Hydrogen near a hard hyperbolic hollow

Let r₁ and r₂ be the distances from z = −2 and z = 2 on the axis. An electron is kept to r₁ − r₂ > 3.2, with ψ = 0 on the boundary and H = −½∇² − 1/r₂, in atomic units. Enclose E, the lowest level with L_z = 2, in the 3D continuum.

Bounds are rounded outwards (lower ones down, upper ones up), as are the least and greatest ratios before they are added. Gaps come from the printed numbers.

Removing the wall gives E ≥ −1/18.

With ξ, η = (r₁ ± r₂)/4 and ψ = (x + iy)² f(ξ)g(η), 2r₁r₂(H − ε)ψ/ψ = α(ξ) + β(η), where
  αf = (1 − ξ²)f″ − 6ξf′ − (8εξ² + 4ξ)f,
  βg = (η² − 1)g″ + 6ηg′ + (8εη² − 4η)g.
For positive f and g that vanish at the wall, min α + min β ≥ 0 proves E ≥ ε, and max α + max β ≤ 0 proves E ≤ ε, since (H − ε)ψ/ψ then has one sign (Barta). Write ε = −p²/8. Put t = (ξ − 1)/(ξ + 1) in f and η = 1 − 0.2t in g, with derivatives in t from now on. The form f = e^(−pξ)(ξ + 1)^σ u(t), with σ = 2/p − 3, keeps α bounded. When a quotient's numerator and denominator are expanded in t^j(1 − t)^(n − j), it is a weighted mean of the ratios of their coefficients.

At p = 0.242:
  14641αu = −(14641t − 29282t² + 14641t³)u″ − (43923 + 110699.512t − 168795t²)u′ − (267678.832476 + 559923t)u,
  u = 1 + 12t + 30t² + 18t³,
  α = (−794754.832476 − 8614303.133712t − 21562021.69428t² − 15181986.632568t³ − 2544912t⁴)/[14641(1 + 12t + 30t² + 18t³)],
  with ratios −794754.832476/14641 ≈ −54.283, −11793322.463616/234256 ≈ −50.344, −52173460.090272/1054152 ≈ −49.493, −87327958.752168/1727638 ≈ −50.548, −48697978.293036/893101 ≈ −54.527.
  βg = −(10t − t²)g″ − (30 − 6t)g′ − (4.058564 − 0.8234256t + 0.00234256t²)g, and a finite β needs g″(1) = −(8/3)g′(1),
  g = (1 − t)(37 − 36t + 13t² − 2t³) = 37 − 73t + 49t² − 15t³ + 2t⁴,
  β = (2039.833132 − 1991.4249488t + 685.50867168t² − 53.09400704t³ − 1.67730448t⁴ + 0.00468512t⁵)/(37 − 36t + 13t² − 2t³),
  with ratios 2039.833132/37 ≈ 55.131, 8207.7407112/149 ≈ 55.086, 13118.14019648/239 ≈ 54.888, 10453.2136352/191 ≈ 54.729, 4182.12656128/76 ≈ 55.028, 679.15022848/12 ≈ 56.596.
Since −54.53 + 54.72 > 0, E ≥ −0.007321.

At p = 0.238:
  14161αu = −(14161t − 28322t² + 14161t³)u″ − (42483 + 111230.728t − 167195t²)u′ − (265170.956316 + 566483t)u,
  u = 1 + 13t + 42t² + 45t³ + 22t⁴,
  α = (−817449.956316 − 10217800.896108t − 32850932.317272t² − 37716339.31422t³ − 14888937.102952t⁴ − 1487970t⁵)/[14161(1 + 13t + 42t² + 45t³ + 22t⁴)],
  with ratios −817449.956316/14161 ≈ −57.725, −14305050.677688/254898 ≈ −56.121, −81896635.464864/1472744 ≈ −55.608, −205750441.205844/3667699 ≈ −56.098, −233832866.04922/4177495 ≈ −55.974, −97979429.586868/1741803 ≈ −56.252.
  βg = −(10t − t²)g″ − (30 − 6t)g′ − (4.056644 − 0.8226576t + 0.00226576t²)g,
  g = (1 − t)(28 − 27t + 9t² − t³) = 28 − 55t + 36t² − 10t³ + t⁴,
  β = (1536.413968 − 1427.4361992t + 385.21500752t² − 24.47826208t³ − 0.84304944t⁴ + 0.00226576t⁵)/(28 − 27t + 9t² − t³),
  with ratios 1536.413968/28 ≈ 54.872, 6254.6336408/113 ≈ 55.351, 10039.60989072/181 ≈ 55.467, 7930.68924528/144 ≈ 55.074, 3078.17049216/57 ≈ 54.003, 468.87373056/9 ≈ 52.097.
Since −55.60 + 55.47 < 0, E ≤ −0.007080.

Polynomials fitted to flatten α and β do better, and are checked exactly. Numerical solutions guide the fits and each ε. The ranges are taken at ε ≈ E, and gaps are relative to the free level's binding 1/18.
degree | range of α | range of β | lower | upper | relative gap | seconds
2 | 5.7 | 45 | −0.0093 | −0.0036 | 0.10 | 0.1
3 | 0.65 | 3.8 | −0.00756 | −0.00705 | 0.0092 | 0.1
4 | 0.022 | 0.17 | −0.007222 | −0.007199 | 4.1e-4 | 0.1
6 | 5.3e-7 | 1.7e-5 | −0.0072099609 | −0.0072099588 | 3.8e-8 | 0.1
α and β approach the separation constants −55.02 and 55.02 (uncertified).

Scaling the wall and both foci together:
nucleus's z | lower | upper
1.4 | −0.007088 | −0.007087
1.8 | −0.007169 | −0.007168
2 | −0.007210 | −0.007209
2.8 | −0.007382 | −0.007381